The first gap of a non-separable two-dimensional optical lattice, without searching the zone

An atom in the infinite continuum has H = −(∂x² + 2∂y²) + V, of period 2π in each coordinate, with

V = −2 C₁ − 1.5 C₂ + 0.8 C₃
C₁ = cos x
C₂ = cos y
C₃ = cos x cos y

All quantities are dimensionless, and Eₙ(k) is the nth Bloch level. Bound Δ = min E₂(k) − max E₁(k).

Bounds are rounded outwards (lower ones down, upper ones up). Percentages and bounds on Δ come from the printed numbers.

First compare with separable potentials. For factors in [−1, 1], a product falls short of 1 by at most the sum of their shortfalls, and is at most the mean of their squares. Both bounds are exact at the origin:

−1 + cos x + cos y ≤ C₃ ≤ 1/2 + (1/4) cos 2x + (1/4) cos 2y
V ≥ V₋ = −0.8 − 1.2 cos x − 0.7 cos y
V ≤ V₊ = 0.4 − 2 cos x + 0.2 cos 2x − 1.5 cos y + 0.2 cos 2y

Their bands are sums of one-dimensional bands, whose edges are periodic or antiperiodic levels. Leaving out the constants:

axis | V₋: band 1 starts above | V₋: band 2 starts above | V₊: band 1 ends below
x | −0.506 | 0.620 | −1.003
y | −0.117 | 0.816 | −0.337

So E₁ ≤ 0.4 − 1.003 − 0.337 = −0.94 and, exciting along y, E₂ ≥ −0.8 − 0.506 + 0.816 = −0.49. That proves Δ ≥ 0.45.

Next put walls at x, y = ±π. Every Bloch state is allowed by free (Neumann) walls, and every state within hard (Dirichlet) walls obeys any Bloch condition. So at all k, E₂ is at least the second free level N₂, and E₁ at most the first hard level D₁. The box's states separate by parity. Term by term V ≥ −(2×1 + 1.5×1 + 0.8×1) = −4.3, and subdividing the cell proves V ≥ v = −2.71.

The factor cosⁿ(x/2) vanishes on the walls, and has ⟨−∂x²⟩ = n²/(8n − 4) and ⟨cos hx⟩ = n!²/[(n − h)!(n + h)!]. The product with n = 3 and 1 has kinetic energy 9/20 + 1/2, and ⟨C₁⟩ = 3/4, ⟨C₂⟩ = 1/2 and ⟨C₃⟩ = 3/8. So D₁ ≤ −1.000, which with the bound from V₋ gives Δ ≥ 0.51.

N₂ is the least of the second all-even free level and the other parities' lowest ones. To see how one is bounded, take the lowest that is odd only in y.

function | kinetic energy t | mean square
f₁ = sin(y/2) | 0.5 | 1/2
f₂ = cos x sin(y/2) | 1.5 | 1/4
f₃ = cos 2x sin(y/2) | 4.5 | 1/4
f₄ = sin(3y/2) | 4.5 | 1/2
f₅ = cos x sin(3y/2) | 5.5 | 1/4
f₆ = cos 2x sin(3y/2) | 8.5 | 1/4

C₁f₁ = f₂
C₂f₁ = −(1/2) f₁ + (1/2) f₄
C₃f₁ = −(1/2) f₂ + (1/2) f₅
Vf₁ = 0.75 f₁ − 2.4 f₂ − 0.75 f₄ + 0.4 f₅
C₁f₂ = (1/2) f₁ + (1/2) f₃
C₂f₂ = −(1/2) f₂ + (1/2) f₅
C₃f₂ = −(1/4) f₁ − (1/4) f₃ + (1/4) f₄ + (1/4) f₆
Vf₂ = −1.2 f₁ + 0.75 f₂ − 1.2 f₃ + 0.2 f₄ − 0.75 f₅ + 0.2 f₆

Orthogonal to f₁ and f₂, H ≥ t + v ≥ 4.5 − 2.71 = 1.79. So E = −0.39 is a lower bound if the Schur complement of H − E on f₁ and f₂ is nonnegative. Each other function lowers that by at most the product of its couplings over t + v − E, which leaves 1/2 × [[a, b], [b, c]], with
a = 1.64 − 0.5625/2.18 − 0.08/3.18 ≥ 1.356
c = 1.32 − 0.76/2.18 − 0.28125/3.18 − 0.02/6.18 ≥ 0.879
|b| = |−1.2 + 0.15/2.18 + 0.15/3.18| ≤ 1.085
As a > 0 and ac ≥ b², this level is at least −0.39. That is above the −0.49 from V₋.

In large bases of sines and cosines, Ritz's method and a Schur complement, with V ≥ −2.71 on the omitted functions, give:

walls | first function | its energy | lowest level | second level
free | 1 | 0 | [−1.269, −1.268] | [0.937, 0.938]
free | sin(y/2) | 1.25 | [−0.18037, −0.18036] | –
free | sin(x/2) | 1.25 | [0.147, 0.148] | –
free | sin(x/2) sin(y/2) | 2.7 | [1.608, 1.609] | –
hard | cos(x/2) cos(y/2) | −0.8 | [−1.06774, −1.06773] | –

So N₂ ≥ −0.18037, from the sin(y/2) level, D₁ ≤ −1.06773, and Δ ≥ 0.88736. Conversely, E₂ ≤ −0.18036 at k = (0, 1/2) and E₁ ≥ −1.06774 at (1/2, 1/2), so Δ ≤ 0.88738. Reflected in the walls, a box's states are Bloch states, and here the walls lose nothing within the precision. Smaller bases, with at least one function for each level, fall short of that upper bound on Δ as follows.

kinetic energy up to | free functions | N₂ ≥ | D₁ ≤ | Δ ≥ | relative shortfall | time
1 | 5 | −2.12 | −0.79 | −1.33 | 250% | 10 ms
2.5 | 9 | −0.48 | −0.79 | 0.31 | 65% | 18 ms
5 | 16 | −0.206 | −1.060 | 0.854 | 3.8% | 8 ms
10 | 28 | −0.18045 | −1.06743 | 0.88698 | 0.045% | 28 ms
20 | 51 | −0.18037 | −1.06773 | 0.88736 | 0.0023% | 27 ms

Moving one pair of walls to 0 and 2π gives N₂ ≥ −1.259 and D₁ ≤ 0.259 for x; N₂ ≥ −1.081 and D₁ ≤ −0.176 for y. Each of these fails to separate the bands.